The equation of state of the Hubbard model on the chain

Spin-½ electrons move on an infinite one-dimensional lattice. The bonds are j–(j+1). Each site has two bonds.

  H = −Σ_bonds t T_ij + Σ_sites U d_i,

with T_ij = Σ_σ (c†_iσ c_jσ + h.c.), n_i = n_i↑ + n_i↓ and d_i = n_i↑ n_i↓. Here t = 1 and U = 5. Let e(n) be the ground-state energy per site at n electrons per site. What do bounds on it prove about the chemical potential, the charge gap at n = 1 and phase separation?

Bounds are rounded outwards (lower ones down, upper ones up), and the lines' intercepts down; a tiny safety margin can shift even round values. Percentages come from the printed numbers.

Lower bounds come from Anderson's argument. In a symmetry-averaged state equivalent terms have equal means, so one cell of H − μ Σ n_i has the same mean as any cluster operator h with the same total coefficient for each type of term. That mean is at least the lowest level of h over all particle numbers. The coefficients are optimized on the sites 0 1 2 3, and then on 0 1 2 3 4 5 6 7, there with T_ij and S_i·S_j allowed on further pairs (S_i the spin at i), in 9 s a point. Upper bounds are from matrix-product states of bond dimension up to 56. The gap between the two is given relative to the energy that the upper bound gains over uncorrelated sites, filled at random so as to minimize just the on-site terms.

At n = 1, with sites numbered from 1 as listed, the coefficients on four sites, at μ = 2.5, round to
  h = −0.5(T_12 + T_34)/2 − 0.5 T_23 + 0.38(d_1 + d_4)/2 + 4.62(d_2 + d_3)/2 − 0.19(n_1 + n_4)/2 − 2.31(n_2 + n_3)/2.
With 0, 1, 2, … electrons the lowest levels are about 0.00, −1.69, −2.80, −2.95, −3.074, −2.95, −2.80, −1.69, 0.00. The proved minimum gives e ≥ −3.0743 + 2.5 = −0.5743.

The table's other lower bounds, including all those on 8 sites, come from separate certificates that are not shown. Unless stated otherwise, what follows uses the better lower bound in each row. Each certificate holds at every density, as a line of slope μ below e(n).
n | lower bound, 4 sites | lower bound, 8 sites | upper bound | uncorrelated sites | gap | the better bound's line
1/4 | −0.5001 | −0.4732 | −0.4603 | 0 | 2.8% | −0.0775 − 1.583n
1/3 | −0.6186 | −0.5919 | −0.5794 | 0 | 2.2% | −0.1456 − 1.339n
1/2 | −0.8370 | −0.7641 | −0.7414 | 0 | 3.1% | −0.3926 − 0.743n
2/3 | −0.8635 | −0.8067 | −0.7843 | 0 | 2.9% | −0.8854 + 0.118n
3/4 | −0.8515 | −0.7854 | −0.7568 | 0 | 3.8% | −1.1079 + 0.43n
1 | −0.5743 | −0.4993 | −0.4864 | 0 | 2.7% | −3.0183 + 2.519n
5/4 | 0.3985 | 0.4646 | 0.4932 | 1.2500 | 3.8% | −5.1042 + 4.455n
Exactly, e(0) = 0 and e(2) = 5.

Since e is convex, its slopes on either side of n lie between those of any chords to a lower and a higher density. The best chords give:
  n = 1/4: μ ≥ (−0.4732 − 0)/0.25 ≥ −1.90 and μ ≤ (−0.5794 + 0.4732)/(1/12) ≤ −1.27
  n = 1/3: μ ≥ (−0.5919 + 0.4603)/(1/12) ≥ −1.58 and μ ≤ (−0.7414 + 0.5919)/(1/6) ≤ −0.89
  n = 1/2: μ ≥ (−0.7641 + 0.5794)/(1/6) ≥ −1.11 and μ ≤ (−0.7843 + 0.7641)/(1/6) ≤ −0.12
  n = 2/3: μ ≥ (−0.8067 + 0.7414)/(1/6) ≥ −0.40 and μ ≤ (−0.7568 + 0.8067)/(1/12) ≤ 0.60
  n = 3/4: μ ≥ (−0.7854 + 0.7843)/(1/12) ≥ −0.02 and μ ≤ (−0.4864 + 0.7854)/0.25 ≤ 1.20
  n = 1: μ ≥ (−0.4993 + 0.7568)/0.25 ≥ 1.03 and μ ≤ (0.4932 + 0.4993)/0.25 ≤ 3.97
  n = 5/4: μ ≥ (0.4646 + 0.4864)/0.25 ≥ 3.80 and μ ≤ (5 − 0.4646)/0.75 ≤ 6.05
The charge gap at n = 1, the jump of the slope, is at most 3.97 − 1.03 = 2.94. Chords cannot show that it is positive.

If two densities coexist, e is linear between them. That rules out these pairs, and any that enclose them:
  0 and 1/3: mixed with weights 1/4 and 3/4, they have energy at least −0.4440, but e(1/4) ≤ −0.4603;
  1/4 and 1/2: mixed with weights 2/3 and 1/3, they have energy at least −0.5702, but e(1/3) ≤ −0.5794;
  1/3 and 2/3: mixed with weights 1/2 and 1/2, they have energy at least −0.6993, but e(1/2) ≤ −0.7414;
  1/2 and 3/4: mixed with weights 1/3 and 2/3, they have energy at least −0.7783, but e(2/3) ≤ −0.7843;
  2/3 and 1: mixed with weights 3/4 and 1/4, they have energy at least −0.7299, but e(3/4) ≤ −0.7568;
  3/4 and 5/4: mixed with weights 1/2 and 1/2, they have energy at least −0.1604, but e(1) ≤ −0.4864;
  1 and 2: mixed with weights 3/4 and 1/4, they have energy at least 0.8755, but e(5/4) ≤ 0.4932.

At a given μ the density minimizes e − μn. A line a + sn and a trial value Φ of e − μn then require a + (s − μ)n ≤ Φ.
  At μ = −0.5 the state with n = 1/2 reaches −0.4914, so n ≥ (−0.4914 + 0.1456)/(−1.339 + 0.5) ≥ 0.41 and n ≤ (−0.4914 + 0.8854)/(0.118 + 0.5) ≤ 0.64.
  At μ = 1 the state with n = 3/4 reaches −1.5068, so n ≥ (−1.5068 + 0.8854)/(0.118 − 1) ≥ 0.70 and n ≤ (−1.5068 + 3.0183)/(2.519 − 1) ≤ 1.00.
  At μ = 2 the state with n = 1 reaches −2.4864, so n ≥ (−2.4864 + 1.1079)/(0.43 − 2) ≥ 0.87 and n ≤ (−2.4864 + 3.0183)/(2.519 − 2) ≤ 1.03.
  At μ = 3 the state with n = 1 reaches −3.4864, so n ≥ (−3.4864 + 3.0183)/(2.519 − 3) ≥ 0.97 and n ≤ (−3.4864 + 5.1042)/(4.455 − 3) ≤ 1.12.